Onsager's bound for Lr³⁴⁺

In atomic units and in the continuum, 69 electrons around a fixed charge 103 have H = Σ (pᵢ²/2 − 103/rᵢ) + Σ 1/rᵢⱼ, with 2346 pairs. Bound the lowest energy E.

Final and intermediate bounds are rounded outwards (lower ones down, upper ones up), with their coefficients rounded in the safe direction. Gaps and percentages come from the printed numbers.

1. Bare shells. The repulsion is positive and can be dropped. The levels −10609/(2n²), with 2n² places each, fill as 2, 8, 18, 32, 9, so E ≥ −(10609/2)·(2 + 8/4 + 18/9 + 32/16 + 9/25) ≥ −44350.

2. Screened shells. Let v = δ/(e^(δr) − 1). Lowering the centrifugal 1/r² to v² + δv makes −103v solvable (Eckart), with levels −(103/n − nδ/2)²/2 for all ℓ < n. Once n²δ ≥ 206 a level counts as 0, which is higher. Their filled sum is at least
S = −(103 − δ/2)² − 4(103/2 − δ)² − 9(103/3 − 3δ/2)² − 16(103/4 − 2δ)² = −42436 + 3090δ − 177δ²/2, if δ ≥ 8.24, which unbinds n = 5 and leaves 9 of the 69 at zero energy.
A cloud with potential Q(1/r − v) turns p²/2 − 103/r into Q/103 of the screened operator plus 1 − Q/103 of the bare one, and each is filled separately.

3. One kernel for everything. The kernel w = 1/r − v has a positive Fourier transform (Mathieu's inequality), and w(0) = δ/2. So the w-energy of 69 unit charges and a central −Q, self-energies included, isn't negative: Σ 1/rᵢⱼ ≥ QΣ w(rᵢ) − (69 + Q²)δ/4. Here and below, the rows show the best Q from a scan of integers, and a few others.
Q = 34: E ≥ (34/103)S − (69/103)·44350 − (69/4 + 1156/4)δ ≥ −43720 + 713.7δ − 29.22δ², at least −39370 for δ = 12.
Q = 45: E ≥ (45/103)S − (58/103)·44350 − (69/4 + 2025/4)δ ≥ −43520 + 826.5δ − 38.67δ², at least −39110 for δ = 11.
Q = 69: E ≥ (69/103)S − (34/103)·44350 − (69/4 + 4761/4)δ ≥ −43070 + 862.5δ − 59.29δ², at least −40000 for δ = 8.3.

4. Onsager's inequality. The kernel (1 − e^(−μr))/r < 1/r is positive definite, and completing its square about a potential u(r)/r with u(0) = 0 gives Σ 1/rᵢⱼ ≥ Σ u(rᵢ)/rᵢ − ½∫(u′² + u″²/μ²)dr − 69μ/2. For u = Q(1 − rv) the integral term is Q²(δ + δ³/(5μ²))(15 − π²)/36, and (15 − π²)/36 < 1/7. The best μ/δ is near (4Q²/2415)^(1/3).
Q = 34, μ = 1.2δ: E ≥ (34/103)S − (69/103)·44350 − (1156/7 + 1156/(35·1.2²) + 69·1.2/2)δ ≥ −43720 + 790.5δ − 29.22δ², at least −38390 for δ = 14.
Q = 51, μ = 1.6δ: E ≥ (51/103)S − (52/103)·44350 − (2601/7 + 2601/(35·1.6²) + 69·1.6/2)δ ≥ −43410 + 1074δ − 43.83δ², at least −36840 for δ = 12.
Q = 69, μ = 2δ: E ≥ (69/103)S − (34/103)·44350 − (4761/7 + 4761/(35·2²) + 69·2/2)δ ≥ −43070 + 1286δ − 59.29δ², at least −36100 for δ = 11.
Q = 77, μ = 2.1δ: E ≥ (77/103)S − (26/103)·44350 − (5929/7 + 5929/(35·2.1²) + 69·2.1/2)δ ≥ −42920 + 1352δ − 66.17δ², at least −36020 for δ = 10.

5. A trial state. For this bound, take the filling 1s² 2p⁶ 2s² 3d¹⁰ 3s² 3p⁶ 4f¹⁴ 4s² 4p⁶ 4d¹⁰ 5g⁹, which needn't be the atom's own. Average over determinants and drop exchange. By Newton's theorem each pair repels by at most ⟨1/r⟩ of its later member, so each subshell sees a point charge Z* and can be hydrogenic. Within a nodeless one there is a further factor 1 − C(4n, 2n)/16ⁿ, at most 5/8 for 1s, 0.73 for 2p, 0.78 for 3d, 0.81 for 4f and 0.83 for 5g. Some combination of hydrogenic 3d and 4d is orthogonal to the 3d already chosen, and serves as 4d with energy at most −Z*²/32; likewise for 2s, 3s, 3p, 4s and 4p.
1s²: Z* = 103 − 5/16 = 102.6875, energy −2·102.6875²/2 ≤ −10544
2p⁶: Z* = 103 − 2 − 2.5·0.73 = 99.175, energy −6·99.175²/8 ≤ −7376
2s²: Z* = 103 − 8 − 0.5 = 94.5, energy −2·94.5²/8 ≤ −2232
3d¹⁰: Z* = 103 − 10 − 4.5·0.78 = 89.49, energy −10·89.49²/18 ≤ −4449
3s²: Z* = 103 − 20 − 0.5 = 82.5, energy −2·82.5²/18 ≤ −756
3p⁶: Z* = 103 − 22 − 2.5 = 78.5, energy −6·78.5²/18 ≤ −2054
4f¹⁴: Z* = 103 − 28 − 6.5·0.81 = 69.735, energy −14·69.735²/32 ≤ −2127
4s²: Z* = 103 − 42 − 0.5 = 60.5, energy −2·60.5²/32 ≤ −228
4p⁶: Z* = 103 − 44 − 2.5 = 56.5, energy −6·56.5²/32 ≤ −598
4d¹⁰: Z* = 103 − 50 − 4.5 = 48.5, energy −10·48.5²/32 ≤ −735
5g⁹: Z* = 103 − 60 − 4·0.83 = 39.68, energy −9·39.68²/50 ≤ −283
The sum is −31382, and rounding up, E ≤ −31380.

Result: −36020 ≤ E ≤ −31380. Relative to the trial state's total binding, 31380, the gaps are 41.3% (no repulsion), 24.6% (Onsager, one kernel) and 14.8% (Onsager). Screening with Q = 77 closes 64.2% of the first gap.

Uncertified slack: at Q = 77 and δ = 10 the true one-particle levels are 1s² −4929, 2s² −978, 2p⁶ −972, 3s² −288, 3p⁶ −282, 3d¹⁰ −270, 4s² −91, 4p⁶ −86, 4d¹⁰ −77, 4f¹⁴ −62, 5s² −36, 5p⁶ −33, 5d¹ −29. They sum to about −25249, against (77/103)S − (26/103)·44350 ≈ −26435, so step 2 loses 1186. A numerical mean field with exchange gives −33037, which is 1657 below the trial bound. That leaves 1797 of the gap 4640 to Onsager's step and that estimate's own error.

Second case. Onsager's bound for Rg⁴²⁺. 69 electrons around a fixed charge 111 have H = Σ (pᵢ²/2 − 111/rᵢ) + Σ 1/rᵢⱼ, with 2346 pairs.

1. Bare shells. The levels −12321/(2n²), with 2n² places each, fill as 2, 8, 18, 32, 9, so E ≥ −(12321/2)·(2 + 8/4 + 18/9 + 32/16 + 9/25) ≥ −51510.

2. Screened shells. Their filled sum is at least
S = −(111 − δ/2)² − 4(111/2 − δ)² − 9(37 − 3δ/2)² − 16(111/4 − 2δ)² = −49284 + 3330δ − 177δ²/2, if δ ≥ 8.88, which unbinds n = 5 and leaves 9 of the 69 at zero energy.

3. One kernel for everything.
Q = 34: E ≥ (34/111)S − (77/111)·51510 − (69/4 + 1156/4)δ ≥ −50830 + 713.7δ − 27.11δ², at least −46140 for δ = 13.
Q = 46: E ≥ (46/111)S − (65/111)·51510 − (69/4 + 2116/4)δ ≥ −50590 + 833.7δ − 36.68δ², at least −45860 for δ = 11.
Q = 69: E ≥ (23/37)S − (14/37)·51510 − (69/4 + 4761/4)δ ≥ −50130 + 862.5δ − 55.02δ², at least −46820 for δ = 8.9.

4. Onsager's inequality. The kernel (1 − e^(−μr))/r < 1/r is positive definite, and completing its square about a potential u(r)/r with u(0) = 0 gives Σ 1/rᵢⱼ ≥ Σ u(rᵢ)/rᵢ − ½∫(u′² + u″²/μ²)dr − 69μ/2. The best μ/δ is near (4Q²/2415)^(1/3).
Q = 34, μ = 1.2δ: E ≥ (34/111)S − (77/111)·51510 − (1156/7 + 1156/(35·1.2²) + 69·1.2/2)δ ≥ −50830 + 790.5δ − 27.11δ², at least −45080 for δ = 15.
Q = 51, μ = 1.6δ: E ≥ (17/37)S − (20/37)·51510 − (2601/7 + 2601/(35·1.6²) + 69·1.6/2)δ ≥ −50490 + 1074δ − 40.67δ², at least −43410 for δ = 13.
Q = 69, μ = 2δ: E ≥ (23/37)S − (14/37)·51510 − (4761/7 + 4761/(35·2²) + 69·2/2)δ ≥ −50130 + 1286δ − 55.02δ², at least −42630 for δ = 12.
Q = 78, μ = 2.2δ: E ≥ (26/37)S − (11/37)·51510 − (6084/7 + 6084/(35·2.2²) + 69·2.2/2)δ ≥ −49950 + 1359δ − 62.19δ², at least −42530 for δ = 11.

5. A trial state.
1s²: Z* = 111 − 5/16 = 110.6875, energy −2·110.6875²/2 ≤ −12251
2p⁶: Z* = 111 − 2 − 2.5·0.73 = 107.175, energy −6·107.175²/8 ≤ −8614
2s²: Z* = 111 − 8 − 0.5 = 102.5, energy −2·102.5²/8 ≤ −2626
3d¹⁰: Z* = 111 − 10 − 4.5·0.78 = 97.49, energy −10·97.49²/18 ≤ −5280
3s²: Z* = 111 − 20 − 0.5 = 90.5, energy −2·90.5²/18 ≤ −910
3p⁶: Z* = 111 − 22 − 2.5 = 86.5, energy −6·86.5²/18 ≤ −2494
4f¹⁴: Z* = 111 − 28 − 6.5·0.81 = 77.735, energy −14·77.735²/32 ≤ −2643
4s²: Z* = 111 − 42 − 0.5 = 68.5, energy −2·68.5²/32 ≤ −293
4p⁶: Z* = 111 − 44 − 2.5 = 64.5, energy −6·64.5²/32 ≤ −780
4d¹⁰: Z* = 111 − 50 − 4.5 = 56.5, energy −10·56.5²/32 ≤ −997
5g⁹: Z* = 111 − 60 − 4·0.83 = 47.68, energy −9·47.68²/50 ≤ −409
The sum is −37297, and rounding up, E ≤ −37290.

Result: −42530 ≤ E ≤ −37290. Relative to the trial state's total binding, 37290, the gaps are 38.1% (no repulsion), 23.0% (Onsager, one kernel) and 14.1% (Onsager). Screening with Q = 78 closes 63.2% of the first gap.

Uncertified slack: at Q = 78 and δ = 11 the true one-particle levels are 1s² −5742, 2s² −1154, 2p⁶ −1147, 3s² −350, 3p⁶ −343, 3d¹⁰ −330, 4s² −119, 4p⁶ −114, 4d¹⁰ −103, 4f¹⁴ −86, 5s² −51, 5p⁶ −48, 5d¹ −43. They sum to about −30321, against (26/37)S − (11/37)·51510 ≈ −31731, so step 2 loses 1410. A numerical mean field with exchange gives −39177, which is 1887 below the trial bound. That leaves 1943 of the gap 5240 to Onsager's step and that estimate's own error.